Uncertainty principles compared for a cubic potential in three dimensions

A particle in three dimensions has H = −∇² + V with V = r³/2 + 4r² + r/2 (ħ²/2m = 1). E₀ is its lowest energy. Find which inequalities for the kinetic energy T bound E₀, and how well.

Bounds are rounded outwards (lower ones down, upper ones up). Gaps and percentages come from the rounded numbers as printed.

The ground state has no node, so work among radial states. Here ∇²ψ = ψ″ + 2ψ′/r, with weight r².

The radial field r^q has divergence (q + 2)r^(q − 1), so Cauchy–Schwarz gives 4T⟨r^(2q)⟩ ≥ (q + 2)²⟨r^(q − 1)⟩². The power means ⟨r^k⟩^(1/k) grow with k.

Hardy, q = −1. T ≥ (1/4)⟨1/r²⟩, so H ≥ U = r³/2 + 4r² + r/2 + 1/(4r²), and
  r²(U − 9/4) = r⁵/2 + 4r⁴ + r³/2 − 9r²/4 + 1/4 = r(r − 1/2)²(r²/2 + 9r/2 + 39/8) + (3/2)(r − 13/32)² + 5/2048 ≥ 0
gives E₀ ≥ 9/4 = 2.25.

Coulomb, q = 0. With s = 1/⟨1/r⟩, T ≥ 1/s², while ⟨r³⟩ ≥ s³, ⟨r²⟩ ≥ s² and ⟨r⟩ ≥ s. So ⟨H⟩ ≥ F = s³/2 + 4s² + s/2 + 1/s², and
  s²(F − 9/2) = s⁵/2 + 4s⁴ + s³/2 − 9s²/2 + 1 = (s − 2/3)²(s³/2 + 14s²/3 + 13s/2 + 3/2) + (16/27)(s − 3/4)² ≥ 0
gives E₀ ≥ 9/2 = 4.5.

Intermediate, q = 1/2. With s = ⟨r⟩, ⟨1/√r⟩² ≥ 1/s and T ≥ 25/(16s²), while ⟨r³⟩ ≥ s³, ⟨r²⟩ ≥ s² and ⟨r⟩ = s. So ⟨H⟩ ≥ F = s³/2 + 4s² + s/2 + 25/(16s²), and
  s²(F − 67/12) = s⁵/2 + 4s⁴ + s³/2 − 67s²/12 + 25/16 = (s − 3/4)²(s³/2 + 19s²/4 + 235s/32 + 265/96) + 5s/512 + 5/512 ≥ 0
gives E₀ ≥ 67/12 > 5.5833.

Heisenberg, q = 1. With s = √⟨r²⟩, T ≥ 9/(4s²). But ⟨r⟩ ≤ s points the wrong way for r/2, so the minimum of s³/2 + 4s² + s/2 + 9/(4s²), about 6.721, is not shown to be a bound.

Upper bound. The mean energy of any trial state is at least E₀. The state ψ = e^(−a²r²/2) has ⟨rⁿ⁺²⟩/⟨rⁿ⟩ = (n + 3)/(2a²) and ⟨r⟩ = 2/(√π·a), and kinetic energy 3a²/2. So ⟨H⟩ = 3a²/2 + 2/(√π·a³) + 6/a² + 1/(√π·a), which has a minimum near a = 1.50, and a = 3/2 gives E₀ ≤ 27/8 + 16/(27√π) + 8/3 + 2/(3√π) < 6.7522.

So 5.5833 ≤ E₀ ≤ 6.7522, a gap of 17% of the zero-point energy. Numerically (uncertified) E₀ ≈ 6.75192. On the same scale the lower bounds 2.2500, 4.5000 and 5.5833 miss it by 67%, 33% and 17%, and the upper by 0.0041%.